Random isotopes in a harmonic square lattice: the zero-point energy

Atoms of mass 1 on the infinite square lattice have one displacement x each. A site has 4 neighbours. A bond costs ½K(x_i − x_j)², with K = 1, and each site has a tether 2x². Independently, with probability 1/2, each atom has its mass multiplied by 1/2.
Bound the quantum ground-state energy per atom, e, with ħ = 1.

Bounds and ranges, including those in percent, are rounded outwards (lower ends down, upper ends up). Gaps and other percentages come from the printed bounds.

Let ξ = 1 or 2 be the factor on an atom's inverse mass, so that ξ_k = ⟨ξᵏ⟩ = 3/2, 5/2, 9/2, 17/2, 33/2. With D the force-constant matrix in mass-weighted coordinates, e = ½ tr √D per atom. This is 1.402628 to 1.402629 if every ξ = 1, and 1.983616 to 1.983617 if every ξ = 2. It is jointly concave in the ξ's and, as a trace norm, jointly convex in their square roots. By Jensen's inequality, the uniform crystal with ξ = 3/2 gives e ≤ 1.7179, and that with ξ = 1.457 ≤ ⟨√ξ⟩² gives e ≥ 1.6930. The latter is also the energy of two pure domains, up to rounding.

At most μ₀ = 1 mode per atom can have ω > 0. The moments μ_k = tr Dᵏ per atom are sums over closed walks on the atoms. Staying has the weight 8/m, and stepping along a bond −K/m. Using one atom j times brings a factor ξ_j:
μ₁ = 8ξ₁ = 12
μ₂ = 64ξ₂ + 4ξ₁² = 169
μ₃ = 512ξ₃ + 96ξ₁ξ₂ = 2664
μ₄ = 4096ξ₄ + 1024ξ₁ξ₃ + 516ξ₂² + 24ξ₁²ξ₂ + 8ξ₁⁴ = 90257/2
μ₅ = 32768ξ₅ + 10240ξ₁ξ₄ + 10400ξ₂ξ₃ + 480ξ₁²ξ₃ + 480ξ₁ξ₂² + 320ξ₁³ξ₂ = 800292

Now 2e sums ω over the modes, and μ_k sums ω²ᵏ. By Hölder's inequality, e ≤ ½√(μ₀μ₁) ≤ 1.7321 and e ≥ ½√(μ₁³/μ₂) ≥ 1.5988. Polynomials that are nonnegative for ω ≥ 0 and have no odd power beyond ω, summed over the modes, do better:
(ω − 3)²(ω − 4)²(ω² + 14ω + 61) = ω⁶ − 62ω⁴ + 2245ω² − 8232ω + 8784 ≥ 0, so 16464e ≤ 8784μ₀ + 2245μ₁ − 62μ₂ + μ₃, or e ≤ 1.6953.
ω(ω − 3)²(ω − 4)²(61ω³ + 854ω² + 4309ω + 8232) = 61ω⁸ − 3194ω⁶ + 64621ω⁴ − 762480ω² + 1185408ω ≥ 0, so 2370816e ≥ 762480μ₁ − 64621μ₂ + 3194μ₃ − 61μ₄, or e ≥ 1.6807.

Such polynomials with n double roots need the moments up to μ_2n, and the best roots are Gauss nodes. The moments are exact, from an expansion in the fluctuations of ξ with the listed number of terms.
n | μ_2n/μ_(2n−1) | terms | e ≥ | e ≤ | gap/upper bound | seconds from n − 1 to n
2 | 16.9 | 224 | 1.6850 | 1.6947 | 0.57% | 0.002
3 | 18.3 | 1250 | 1.69235 | 1.69346 | 0.066% | 0.003
4 | 19.0 | 6400 | 1.693199 | 1.693345 | 0.0086% | 0.007
5 | 19.5 | 30996 | 1.693318 | 1.693336 | 0.0011% | 0.03
6 | 19.9 | 147402 | 1.693331 | 1.693335 | 0.00024% | 0.2
In all, 1.693331 ≤ e ≤ 1.693335.

The random mixture lies 0.012% to 0.013% above two pure domains, so zero-point motion strictly favours demixing. At other probabilities, with n = 7:
probability | μ₁ | μ₂ | e ≥ | e ≤ | excess over domains
0.1 | 8.8 | 88.04 | 1.460803 | 1.460804 | 0.005% to 0.006%
0.25 | 10 | 118.25 | 1.548033 | 1.548034 | 0.010% to 0.011%
0.75 | 14 | 220.25 | 1.838528 | 1.838529 | 0.008% to 0.009%
0.9 | 15.2 | 251.24 | 1.925594 | 1.925595 | 0.003% to 0.005%